Closed-walk bounds for the Γ-matrix Kitaev model on a five-coordinated tetragonal net, K = (1, 1, 1)

Spins 3/2, each with five anticommuting Hermitian matrices Γ that square to 1, sit on an infinite five-coordinated tetragonal net. Its 3D cell has eight sites (A1 to A8), and A7(0,−1,0) is A7 shifted by (0,−1,0) cells. Each cell's 20 bonds form three symmetry classes:
class 1, K₁ = 1: A1–A7, A1–A7(0,−1,0), A2–A3, A2–A3(1,0,0), A4–A6, A4–A6(0,1,0), A5–A8, A5–A8(−1,0,0) (making chains)
class 2, K₂ = 1: A1–A2, A1–A5, A2–A6(0,0,1), A3–A4(−1,0,1), A3–A7, A4–A8(0,1,0), A5–A6, A7–A8(−1,1,0) (making chains)
class 3, K₃ = 1: A1–A3(0,0,−1), A2–A4, A5–A7(0,−1,−1), A6–A8(0,0,−1) (making dimers)
A site uses a different Γ for each of its bonds in H = Σ K ΓᵢΓⱼ. Bound the ground-state energy per site, e, without assuming a flux sector.

Bounds are rounded outwards (lower ones down, upper ones up). Gaps come from the printed bounds.

Kitaev's mapping turns H into free Majorana fermions with conserved bond signs uᵢⱼ = −uⱼᵢ = ±1. For the best signs, e = −⟨|ε|⟩/2, averaged over the eigenvalues ε of Mᵢⱼ = iKuᵢⱼ. Row sums show |ε| ≤ 5. The moments μₙ = ⟨εⁿ⟩ count closed walks, and odd loops cancel against their reverses. Let w₁, w₂, w₃ be the mean product of iu around these loops, from −1 (π flux) to 1:
w₁: A1–A2–A3–A7, four squares a cell
w₂: A2–A4–A6–A4(0,−1,0)–A8–A6(0,0,1), eight hexagons a cell
w₃: A2–A4–A6–A5–A8–A6(0,0,1), eight hexagons a cell
With ΣK² = 5 at A1,
  μ₂ = 5
  μ₄ = 45 + 4w₁
  μ₆ = 485 + 96w₁ + 12w₂ + 12w₃
  μ₈ = 5729 + 1792w₁ + 384w₂ + 384w₃ + 352v
where −1 ≤ v ≤ 1 averages the 168 further loops a cell that 8 steps can trace.

Cauchy–Schwarz gives e ≥ −√μ₂/2 ≥ −1.1181. An even polynomial that touches t = |ε| from above at 3/2 and 7/2 uses more:
  53361 + 36892t² − 2192t⁴ + 64t⁶ − 84000t = (2t − 3)²(2t − 7)²(121 + 40t + 4t²) ≥ 0.
Averaging gives 84000⟨|ε|⟩ ≤ 170221 − 2624w₁ + 768w₂ + 768w₃, which is at most 174381, at w₁ = −1, w₂ = 1 and w₃ = 1. So e ≥ −58127/56000 > −1.0380.

For a trial sector, take u = 1 along each bond as listed, but −1 on A1–A7(0,−1,0), A2–A3, A3–A7, A7–A8(−1,1,0), A2–A4, A4(0,1,0)–A6(0,2,0) and A5(0,1,0)–A8(0,1,0), repeated by (1,0,0), (0,2,0) and (0,0,1). Then w₁ = −1, w₂ = 1/2 and w₃ = −1/2, and this sector has μ₄ = 41 and μ₆ = 389. Hölder's inequality gives e ≤ −√(μ₂³/μ₄)/2 ≤ −0.8730, and polynomials under |ε| of degree 8 and 32 give −0.9488 and −0.9975. An uncertified band sum is −0.9994.

Any even polynomial above |ε| on [0, 5] bounds e from below once every loop is given its worst flux. A linear program picks one of each degree, and Sturm's theorem checks it. The last two columns describe the uncertified optimum, and like the gap they use the loop relations.
degree | loop types | e ≥ | with loop relations | relative gap to −0.9975 | touches at t | w₁, w₂, w₃
2 | 0 | −1.1181 | −1.1181 | 12% | 2.2 | –
4 | 1 | −1.0815 | −1.0815 | 8.4% | 2.0, 5.0 | −1
6 | 3 | −1.0367 | −1.0229 | 2.5% | 1.3, 3.1 | −1, 1, −1
8 | 25 | −1.0367 | −1.0191 | 2.2% | 1.2, 3.1, 5.0 | −1, −1, 1
10 | 195 | −1.0367 | −1.0114 | 1.4% | 1.2, 2.8, 3.6 | −0.62, 0.25, 0.13
Loops of types 1 and 2 merge into one of type 3, whose sign is their product. That relation requires −w₁ + w₂ + w₃ ≤ 1. Without the relations, the optimum at degree 6 has w₁ = −1, w₂ = 1 and w₃ = 1, which makes the left side 3.

The best lower bound is the table's entry for degree 10 with loop relations, from a separate polynomial that isn't printed. So −1.0114 ≤ e ≤ −0.9975. At degree 10 with the loop relations, w₁ ≥ 0.44 would force e ≥ −0.9973, so over 28% of those squares have π flux. The 0.0139 between the bounds is too wide for this energy argument to fix the sign of w₁, w₂ or w₃.